Temple and Schur bounds for V₄ as a triangle with a dangling site

All 4 sites are V⁴⁺ (s = 1/2). H = Σ J Sᵢ·Sⱼ over 4 bonds (model values, cm⁻¹):
J = 200 on 3–4
J = 80 on 1–3, 2–3
J = 20 on 1–2
Bound E(S), the lowest energy of total spin S, and find the ground state's spin.

Bounds are rounded outwards (lower ones down, upper ones up), and the terms of Schur's sum are rounded up. Errors and differences come from the printed numbers.

With S(…) summing spins, H is H₀ = 20 S₁·S₂ + 80 S(1,2,4)·S₃ plus V = 120 S₃·S₄. If S(1,2) and S(1,2,4) have spins a and b, H₀ has Kambe's levels ε = 10 a(a+1) − 40 b(b+1) + 40 S(S+1) − 45. Also 120 S₃·S₄ ≥ −120×(1/2)×(1/2 + 1) = −90.

By Weyl, a sector's nth level is at least its nth ε − 90; ρ is this bound for n = 2. Its first Kambe state has ⟨H⟩ = η ≥ E, where each bond of V adds J × projection factors × the dot product of the groups it joins. V's squared elements w to other states follow from 6j symbols, and only nonzero ones are listed. Temple gives E ≥ η − Σw/(ρ − η) if η < ρ. The Schur complement gives E ≥ L if L < ρ and Σ w/(ε − 90 − L) ≤ η − L.

S = 1, 3 multiplets: (a, b) = (1, 3/2) at ε = −95, (0, 1/2) at 5, (1, 1/2) at 25.
  η = −95 + 120×(1/3)×(−5/4) = −145, and ρ = −85.
  To (1, 1/2) at 25: w = 120²×2/9 = 3200
  Temple: E ≥ −145 − 3200/60 ≥ −198.4, worse than Weyl's −185.
  Schur: L = −174.3 works, as 3200/109.3 ≤ 29.28 ≤ 29.3.

S = 0, 2 multiplets: (a, b) = (0, 1/2) at ε = −75, (1, 1/2) at −55.
  η = −75 + 120×(−3/4) = −165, and ρ = −145.
  Every w vanishes, so E = η.

Diagonalization certifies −162.98 ≤ E(1) ≤ −162.97. Errors from that upper end, relative to η − E ≈ −145 + 162.97 = 17.97, with Schur and Ritz keeping the lowest Kambe states exactly:
  Weyl: ≥ −185 (123%)
  Temple: ≥ −198.4 (197%)
  1 to 2 states: ≥ −174.3 (63%), ≤ −145 (100%)
Second-order perturbation theory, −145 − 3200/120 ≈ −171.7, is too low by 49% of η − E.

For other spins Weyl gives E(2) ≥ −25 from (1, 3/2). So S = 0 is lowest, by between −162.98 + 165 = 2.02 and −162.97 + 165 = 2.03 cm⁻¹.